Closed walks for free fermions on an infinite chain with second-neighbour bonds

Each site has one fermion mode, and the number of particles is free. H is the sum of h over all shifts of the site numbers. Enclose the ground-state energy per site, e₀, for
  (a) h = (−c₁†c₂ − c₁†c₃ + h.c.)
  (b) h = (−c₁†c₂ − c₁†c₃ + h.c.) + c₁†c₁
  (c) h = (−2c₁†c₂ − c₁†c₃ + h.c.) + c₁†c₁

Bounds, including intermediate ones, are rounded outwards (lower ones down, upper ones up). Percentages come from the rounded numbers as printed.

(a) Let T be the one-particle matrix, with traces per cell. Filling its negative levels gives e₀ = (tr T − S)/2, with S = tr |T|. S is bounded through the traces of powers of T, which are sums over closed walks. Here tr T = 0. Applied to each site's unit vector, T, T² and T³ give the nonzero amplitudes (with × marking repeats)
  site 1: {−1 ×4}, {1 ×4, 2 ×4, 4}, {−9 ×4, −6, −4 ×2, −3 ×4, −1 ×2}
Their squared norms add up to tr T² = 4, tr T⁴ = 36 and tr T⁶ = 430. By Hölder's inequality, √((tr T²)³/tr T⁴) ≤ S ≤ √(n tr T²) for n sites. That is √(4³/36) ≤ S ≤ √(1·4), or 1.3333 ≤ S ≤ 2.

By the rows' sums of absolute values, every level has a size x between 0 and 4. Sum over the levels a polynomial that is nonnegative there, and whose only odd power is x:
  (2x − 3)²(4 − x)(x + 7) = −4x⁴ + 139x² − 363x + 252, so S ≤ (−4·36 + 139·4 + 252)/363 = 664/363 ≤ 1.8293
  (x² − 5x + 5)²(x² + 10x + 30) = x⁶ − 35x⁴ + 575x² − 1250x + 750, so S ≤ (430 − 35·36 + 575·4 + 750)/1250 = 1.776
  x(2x − 5)²(4 − x)(36x² + 324x + 845) = −144x⁶ + 4504x⁴ − 56325x² + 84500x, so S ≥ (144·430 − 4504·36 + 56325·4)/84500 ≥ 1.4801
Finally, e₀ = −S/2.

Hence −0.888 ≤ e₀ ≤ −0.7400, a gap of 20% of the upper bound's depth below the spectrum's mean (at 0). A grid of wavevectors gives −0.827 (uncertified).

(b) Here tr T = 1. Applied to each site's unit vector, T, T² and T³ give the nonzero amplitudes
  site 1: {−1 ×4, 1}, {−1 ×2, 1 ×2, 2 ×2, 5}, {−9 ×2, −6 ×2, −3 ×2, −1 ×2, 2 ×2, 7}
So tr T² = 5, tr T⁴ = 37 and tr T⁶ = 311. By Hölder's inequality, √(5³/37) ≤ S ≤ √(1·5), or 1.8380 ≤ S ≤ 2.2361.

Now x ≤ 5:
  (x − 2)²(5 − x)(x + 9) = −x⁴ + 57x² − 196x + 180, so S ≤ (−37 + 57·5 + 180)/196 = 107/49 ≤ 2.1837
  (x² − 4x + 3)²(x² + 8x + 19) = x⁶ − 23x⁴ + 235x² − 384x + 171, so S ≤ (311 − 23·37 + 235·5 + 171)/384 = 403/192 ≤ 2.0990
  x(2x − 5)²(5 − x)(8x² + 80x + 225) = −32x⁶ + 1300x⁴ − 18125x² + 28125x, so S ≥ (32·311 − 1300·37 + 18125·5)/28125 ≥ 1.8658
Finally, e₀ = (1 − S)/2.

Hence −0.5495 ≤ e₀ ≤ −0.4329, a gap of 12% of the upper bound's depth below the spectrum's mean (at 1/2). A grid of wavevectors gives −0.523.

(c) Here tr T = 1. Applied to each site's unit vector, T, T² and T³ give the nonzero amplitudes
  site 1: {−2 ×2, −1 ×2, 1}, {1 ×2, 2 ×2, 4 ×2, 11}, {−30 ×2, −18 ×2, −9 ×2, −6 ×2, −2 ×2, −1 ×2, 7}
So tr T² = 11, tr T⁴ = 163 and tr T⁶ = 2741. By Hölder's inequality, √(11³/163) ≤ S ≤ √(1·11), or 2.8575 ≤ S ≤ 3.3167.

Now x ≤ 7:
  (x − 3)²(7 − x)(x + 13) = −x⁴ + 118x² − 600x + 819, so S ≤ (−163 + 118·11 + 819)/600 = 977/300 ≤ 3.2567
  (x² − 6x + 8)²(x² + 12x + 44) = x⁶ − 48x⁴ + 1200x² − 3456x + 2816, so S ≤ (2741 − 48·163 + 1200·11 + 2816)/3456 ≤ 3.1635
Finally, e₀ = (1 − S)/2.

Hence −1.0818 ≤ e₀ ≤ −0.9287, a gap of 11% of the upper bound's depth below the spectrum's mean (at 1/2). A grid of wavevectors gives −1.045.